A bulk donor with spin–orbit coupling along one axis, in a Zeeman field

In effective atomic units, H = ½p² + 0.2σ_yp_z − 0.2σ_z − 1/r, with Pauli matrices σ. Enclose E, the second level with L_z = m = 0 and even parity under z → −z combined with σ_z, in the 3D continuum.

Bounds are rounded outwards (lower ones down, upper ones up). Gaps and percentages come from the printed numbers.

Without the attraction, H₀ has the lowest band ½p² − √((0.2p_z)² + 0.2²). At its minimum the spin lies along the field, and the energy is E₀ = −0.2.

Giving 0.41p² to the attraction puts its second level in this sector, n = 2, at −0.125/0.82. Then the band of H₀ − 0.41p² starts at −0.2²/0.36 − 0.18·0.2²/0.08 = −181/900. Together, E ≥ −0.3536.

To prove E ≥ ε, show that H − ε has at most one negative eigenvalue. For a share t of the kinetic energy, write H − ε = [t(p² + λ²)/2 − 1/r] + W. The bracket is diagonal in the Sturmians, which are Coulomb functions with the common exponent λ and ⟨1/r⟩ = 1. Its entries are tλn − 1, with n = radial nodes + ℓ + 1, so only the first few are negative. If W ≥ 0, then W ≥ WP(PWP)⁻¹PW for any projector P (Aronszajn), and with P on a few Sturmians that leaves a finite matrix.

Now P takes all Sturmians with n ≤ N. The upper bound is Rayleigh–Ritz's in the same shells, with its own λ, and both are checked in interval arithmetic.
N | functions | λ | t | lower | upper | gap/binding | seconds, given λ
2 | 3 | 0.55 | 0.85 | −0.3385 | −0.3250 | 0.10 | 0.009
3 | 6 | 0.65 | 0.617 | −0.33044 | −0.32984 | 0.0046 | 0.01
5 | 15 | 0.65 | 0.61 | −0.33014493 | −0.3301432 | 1.3e-5 | 0.009
7 | 28 | 0.65 | 0.61 | −0.3301443375 | −0.3301443345 | 2.3e-8 | 0.01
The binding energy obeys 0.1301443345 ≤ E₀ − E ≤ 0.1301443375, and relative gaps use its lower end. The earlier lower bound falls short of the best upper one by 18% (shared kinetic energy).

Keeping only the lowest angular momenta, at N = 5 and the same λ, with t searched afresh:
max ℓ | its weight in ψ at N = 7 (uncertified) | lower | upper
0 | 0.98980 | −0.346 | −0.3249
1 | 0.00907 | −0.33051 | −0.32990
2 | 0.00111 | −0.330174 | −0.330132
3 | 1.6e-5 | −0.33014510 | −0.3301430

The best Ritz function's moments (uncertified) are ⟨1/r⟩ ≈ 0.257, ⟨r⟩ ≈ 5.78, ⟨σ_yp_z⟩ ≈ −0.0543 and ⟨σ_z⟩ ≈ 0.982.

Other levels, bounded the same way:
sector | level | lower | upper | level − E ≥ | ≤
m = 0, odd parity | 1 | −0.38566 | −0.38565 | −0.05552 | −0.05550
m = 1, even parity | 1 | −0.32899 | −0.32898 | 0.00115 | 0.00117
m = 1, odd parity | 1 | −0.26107 | −0.26106 | 0.06907 | 0.06909
m = 0, even parity | 1 | −0.71161 | −0.71160 | −0.38147 | −0.38145

Varying a factor on the coupling, which leaves E₀ the same:
factor | binding at least | at most
0.3 | 0.12544 | 0.12545
0.7 | 0.12744 | 0.12745
1 | 0.13014 | 0.13015
1.4 | 0.13565 | 0.13566